Weighted clusters for a compass–Heisenberg-type model on the octahedral lattice, K = (1, 1, 1), J = −0.2

Spins 1/2 with Pauli matrices σ = (X, Y, Z) sit on the infinite octahedral lattice (corner-sharing octahedra, as the anions of a cubic perovskite). Its 3D cell has three sites (A1, A2, B), and B(−1,0,0) is B shifted by (−1,0,0) cells. Each cell's twelve bonds form three symmetry classes:
class 1, K₁ = 1: x-bonds A1–B, A1–B(−1,0,0), A2–B(0,0,1), A2–B(0,−1,1) (making sheets)
class 2, K₂ = 1: y-bonds A1–B(0,0,1), A1–B(−1,0,1), A2–B, A2–B(0,−1,0) (making sheets)
class 3, K₃ = 1: x-bonds A1–A2, A1–A2(−1,0,0), A1–A2(0,1,0), A1–A2(−1,1,0) (making sheets)
H = Σ K σᵞᵢσᵞⱼ + J Σ σᵢ·σⱼ counts each bond once, with J = −0.2. Here γ is the bond's own axis. Bound the ground-state energy per site, e.

Bounds are rounded outwards (lower ones down, upper ones up). Unless stated otherwise, gaps and percentages come from the printed numbers.

Let k₁, k₂, k₃ be the means of ⟨σᵞσᵞ⟩ over each class and c₁, c₂, c₃ those of ⟨σ·σ⟩ over each class. Then e = (4/3)k₁ + (4/3)k₂ + (4/3)k₃ − (4/15)c₁ − (4/15)c₂ − (4/15)c₃. One bond is diagonal in Bell states, with levels −0.4, −1.2, 0.8, 0.8. Term by term, e ≥ −4 × 1.2 = −4.8000.

Any state bounds e from above. These repeat a unit along the given cell vectors, perhaps with commuting or disjoint gates on top, so that interval arithmetic can evaluate them on the infinite lattice.
optimized unit | repeated by | e ≤
six unentangled spins | (1,0,0) (0,1,0) (0,0,2) | −2.4 + 10⁻⁶
six spins with 24 commuting gates exp(−iθSᶻSᶻ), one a bond, in local axes | (1,0,0) (0,1,0) (0,0,2) | −2.4982
one 12-site cluster | (1,1,0) (1,−1,0) (0,0,2) | −2.4558
one 12-site cluster joined by three 4-site gates | (1,1,0) (1,0,−2) (1,−1,0) | −2.4833

For Anderson's cluster bound, spread one cell's total couplings, 4 for k₁, 4 for k₂, 4 for k₃, −0.8 for c₁, −0.8 for c₂ and −0.8 for c₃, over the matching terms in a cluster, to make an operator W. Averaged over its symmetry copies, ⟨W⟩ = 3e in the ground state, so e ≥ λ/3 for its lowest eigenvalue λ. The weights can be tuned, and other terms added with weights that cancel over equivalent places, since neither changes that average. These are six of 50 clusters tried with tuned weights, each the best trade-off of bound and simplicity in its size range, except V, picked as a weaker contrast:
I, A1 with four of its eight neighbours: A1, B(−1,0,0), A2(−1,0,0), A2(−1,1,0), B(−1,0,1)
II, A1 with five of its eight neighbours and one further site: A1, B(−1,0,0), A2(−1,0,0), A2(−1,1,0), B(−1,0,1), A1(−1,0,0), B(0,0,1)
III, A1 with its eight neighbours: A1, B, B(−1,0,0), B(0,0,1), B(−1,0,1), A2, A2(−1,0,0), A2(0,1,0), A2(−1,1,0)
IV, A1 with its eight neighbours and two further sites: A1, B, B(−1,0,0), B(0,0,1), B(−1,0,1), A1(1,0,−1), A1(−1,0,−1), A2, A2(−1,0,0), A2(0,1,0), A2(−1,1,0)
V, B with its eight neighbours and two further sites: B, A1, A1(1,0,0), A2(0,0,−1), A2(0,1,−1), B(0,0,1), B(0,0,−1), A2, A1(0,0,−1), A2(0,1,0), A1(1,0,−1)
VI, A1 with its eight neighbours and five further sites: A1, B, B(−1,0,0), A1(0,0,−1), B(0,0,1), B(−1,0,1), A1(1,0,0), A1(−1,0,0), A2, A2(−1,0,0), A2(0,1,0), A2(−1,1,0), A1(1,0,−1), A1(−1,0,−1)

The table has certified lower bounds on e, with the number of free weights in brackets. The gap is from a row's best bound to the best trial state's energy, relative to that energy's magnitude, 2.4982.
cluster | sites | bonds by class | equal weights | tuned weights | added pair terms | added four-site terms | gap | seconds
I | 5 | 3+3+2 | −2.6844 | −2.6649 (4) | −2.6641 (8) | −2.6617 (14) | 6.5% | 0.1
II | 7 | 4+5+4 | −2.6136 | −2.5826 (12) | −2.5714 (27) | −2.5688 (153) | 2.8% | 2
III | 9 | 6+6+4 | −2.6316 | −2.5485 (4) | −2.5372 (11) | not run | 1.6% | 0.6
IV | 11 | 6+8+4 | −2.6566 | −2.5369 (6) | −2.5248 (15) | not run | 1.1% | 3
V | 11 | 8+8+8 | −2.5863 | −2.5545 (4) | −2.5545 (11) | not run | 2.3% | 1
VI | 14 | 8+12+8 | −2.5902 | −2.5197 (14) | −2.5075 (55) | not run | 0.37% | 57
On VI, tuned weights close 77% of the gap from −2.5902 and added pair terms 13%. The 9 sites of III beat the 11 of V by 0.0173.

Number the sites of IV from 1 to 11. Each row's terms share its weight evenly.
for | terms | equal weight | mean in a ground state of that W | tuned weight
k₁ | 1–2, 1–3 | 4/3 | −0.759 | 4.835
k₁ | 4–8, 4–10, 5–9, 5–11 | 8/3 | −0.946 | −0.835
k₂ | 1–4, 1–5 | 1 | −0.084 | 2.25
k₂ | 2–6, 3–7 | 1 | −0.562 | 0.433
k₂ | 2–8, 2–10, 3–9, 3–11 | 2 | −0.241 | 1.317
k₃ | 1–8, 1–9, 1–10, 1–11 | 4 | −0.929 | 4
c₁ | 1–2, 1–3 | −4/15 | −0.652 | −0.63
c₁ | 4–8, 4–10, 5–9, 5–11 | −8/15 | −0.593 | −0.17
c₂ | 1–4, 1–5 | −0.2 | 0.973 | −1.046
c₂ | 2–6, 3–7 | −0.2 | 0.903 | −0.177
c₂ | 2–8, 2–10, 3–9, 3–11 | −0.4 | 0.742 | 0.423
c₃ | 1–8, 1–9, 1–10, 1–11 | −0.8 | −0.740 | −0.8
Equal weights let k₂ be −0.562 on 2–6 but −0.084 on the equivalent 1–4. Tuning gives these two terms the weights 0.22 and 1.1, and both means become −0.153 in a mixture of the tuned W's lowest states. With these rounded weights, interval Cholesky factorization proves W ≥ −7.6105, so e ≥ −2.5369.

That optimum still tells apart operators that the lattice makes equivalent. Added terms equalize the sets (a) and (b) in turn, each the best of up to four tried, using three of the nine further free weights.
set | added terms | mean just before its turn | weight
(a) | X₁X₄, X₁X₅ | 0.937 | −1.88
(a) | X₂X₆, X₃X₇ | 0.964 | 0.26
(a) | X₂X₈, X₃X₉, X₂X₁₀, X₃X₁₁ | 0.961 | 1.62
(b) | Y₂Y₃ | 0.001 | −0.13
(b) | Y₄Y₅ | 0.190 | 0.13
The twelve earlier weights are now 5.56, −1.56, 2.2, 0.48, 1.32, 4, −0.59, −0.21, −0.08, −0.27, −0.45, −0.8. With this rounding, W ≥ −7.5745, so e ≥ −2.5249, a gain of 0.012. With unrounded weights, the two steps bring 51% and 49% of the gain. The table's −2.5248 comes from a separate certificate, with all 15 free weights tuned to seven decimals.

The best lower bound is the table's entry for VI with added pair terms, whose certificate isn't printed. So −2.5075 ≤ e ≤ −2.4982, which is 0.0982 to 0.1075 below the unentangled state's −2.4. Diagonalizing 12 sites with periods (1,1,1) (1,1,−1) (1,−1,1) gives an uncertified −1.4567, which the upper bound rules out for the infinite lattice.
uncertified mean | optimum of cluster VI | best trial state | difference × coefficient in e
k₁ | −0.9501 | −0.9556 | −0.0073
k₂ | −0.1186 | −0.1071 | 0.0153
k₃ | −0.9576 | −0.9659 | −0.0111
c₁ | −0.8139 | −0.8608 | 0.0125
c₂ | 0.9530 | 0.9693 | −0.0043
c₃ | −0.8674 | −0.8832 | 0.0042
The last column adds up to 0.0093, which is cluster VI's gap.

Retuning cluster IV, without added terms, at other values of J gives these bounds, beside some of its uncertified means:
J | e ≥ | c₁ | c₂ | c₃
−0.8 | −3.4808 | 0.91 | 0.97 | 0.86
−0.6 | −2.7851 | 0.78 | 0.95 | 0.67
−0.4 | −2.4450 | −0.36 | 0.94 | −0.51
0 | −2.7554 | −0.96 | 0.95 | −0.96
0.2 | −3.0482 | −1.13 | 0.94 | −1.02
0.6 | −3.8129 | −1.40 | 0.68 | −0.95
Used as a trial state at another J, the original ground state has energy e + ((4/3)c₁ + (4/3)c₂ + (4/3)c₃)(J + 0.2), which can't be below that row's bound. Since e ≤ −2.4982, J = 0 gives (4/3)c₁ + (4/3)c₂ + (4/3)c₃ ≥ (−2.7554 + 2.4982)/0.2 ≥ −1.286 and J = −0.4 gives (4/3)c₁ + (4/3)c₂ + (4/3)c₃ ≤ (−2.4450 + 2.4982)/(−0.2) ≤ −0.266.